First stop band of a dielectric stack of two layers

An infinite stack of period 1 has thicknesses d = 0.3 and 0.7 and permittivities ε = 4 and 16. Let ν be the period over the vacuum wavelength, and λ = (2πν)². At normal incidence −(p u′)′ = λ w u, with p = 1 and w = ε. Bound the edges ν₁ and ν₂ of the first gap.

Bounds are rounded outwards (lower ones down, upper ones up). Percentages come from the printed numbers, and those after “at least” are rounded down.

The edges are the two lowest antiperiodic eigenvalues λⱼ = 1/xⱼ, and by Hadamard's theorem the period's transfer matrix has (2 + tr T)/4 = Π(1 − λxⱼ). A layer with r = d/p, m = wd and φ² = λrm multiplies (u, pu′) by [[cos φ, r sin φ/φ], [−λm sin φ/φ, cos φ]]. The running product T is a power series with exact rational coefficients, shown here cut short and rounded:

through layer | r | m | T₁₁ | T₁₂ | T₂₁ | T₂₂
1 | 0.3 | 1.2 | 1 − 0.18λ + 0.0054λ² | 0.3 − 0.018λ | −1.2λ + 0.072λ² | 1 − 0.18λ + 0.0054λ²
2 | 0.7 | 11.2 | 1 − 4.94λ + 4.4201λ² | 1 − 2.2347λ | −12.4λ + 21.427λ² | 1 − 7.46λ + 7.8641λ²

The full, unrounded product has
(2 + tr T)/4 ≈ 1 − 3.1 λ + 3.071033 λ² − 1.197036 λ³ + 0.2482836 λ⁴ − 0.03195416 λ⁵ + …

The xⱼ are the Green's operator's eigenvalues, all positive, and Newton's identities give its traces sₙ = Σ xⱼⁿ:
s₁ = Σr Σm/4 = 1×12.4/4 = 3.1
s₂ ≈ 3.1 s₁ − 3.071033 × 2 ≈ 3.467934
s₃ ≈ 3.1 s₂ − 3.071033 s₁ + 1.197036 × 3 ≈ 4.821501
s₄ ≈ 3.1 s₃ − 3.071033 s₂ + 1.197036 s₁ − 0.2482836 × 4 ≈ 7.014191
s₅ ≈ 3.1 s₄ − 3.071033 s₃ + 1.197036 s₂ − 0.2482836 s₁ + 0.03195416 × 5 ≈ 10.47834

Since x₁ ≤ s₁, ν₁ ≥ 0.0903 (Lyapunov, Krein). The ratio sₙ/sₙ₋₁ bounds x₁ from below, being a weighted mean of the xⱼ. Likewise the roots of (s₃ − xs₂)(s₅ − xs₄) = (s₄ − xs₃)² are Ritz values, and bound x₁ and x₂ from below. From these s₂ to s₅, x² − 2.33724x + 1.22690 ≈ 0, so x₁ ≥ 1.5411 and x₂ ≥ 0.796. Each leaves less of s₅ for the other: x₁⁵ + x₂⁵ ≤ s₅, with x₂ ≤ x₁, gives x₁ ≤ 1.5899 and x₂ ≤ 1.13. The exact traces confirm all four. Without rounding, in terms of ν = 1/(2π√x), and ending at other traces, against a true gap of about 0.033963 (uncertified, from the roots of 2 + tr T):

last trace | ν₁ | ν₂ | share of the gap proved
1 | ≥ 0.0903 | ≥ 0.127 | none
2 | [0.116, 0.151] | ≥ 0.138 | none
3 | [0.122, 0.135] | ≥ 0.140 | 14.7%
4 | [0.1247, 0.1314] | [0.142, 0.318] | 31.2%
5 | [0.1262, 0.1283] | [0.150, 0.179] | 63.9%
6 | [0.12686, 0.12711] | [0.1581, 0.1632] | 91.2%
7 | [0.126952, 0.126974] | [0.16048, 0.16123] | 98.7%
8 | [0.1269603, 0.1269623] | [0.16085, 0.16097] | 99.8%
9 | [0.1269610, 0.1269612] | [0.160914, 0.160930] | 99.97%

Nine traces take 22 ms and forbid 0.1269612 < ν < 0.160914, a band 24% as wide as its central frequency. By their upper bounds, the two edges supply at least 50% and 31% of s₁, and 80% and 19% of s₃. The travel time is Σ√(rm) ≈ 0.600 + 2.80, so Bragg's condition gives ν ≈ 0.147, inside the gap.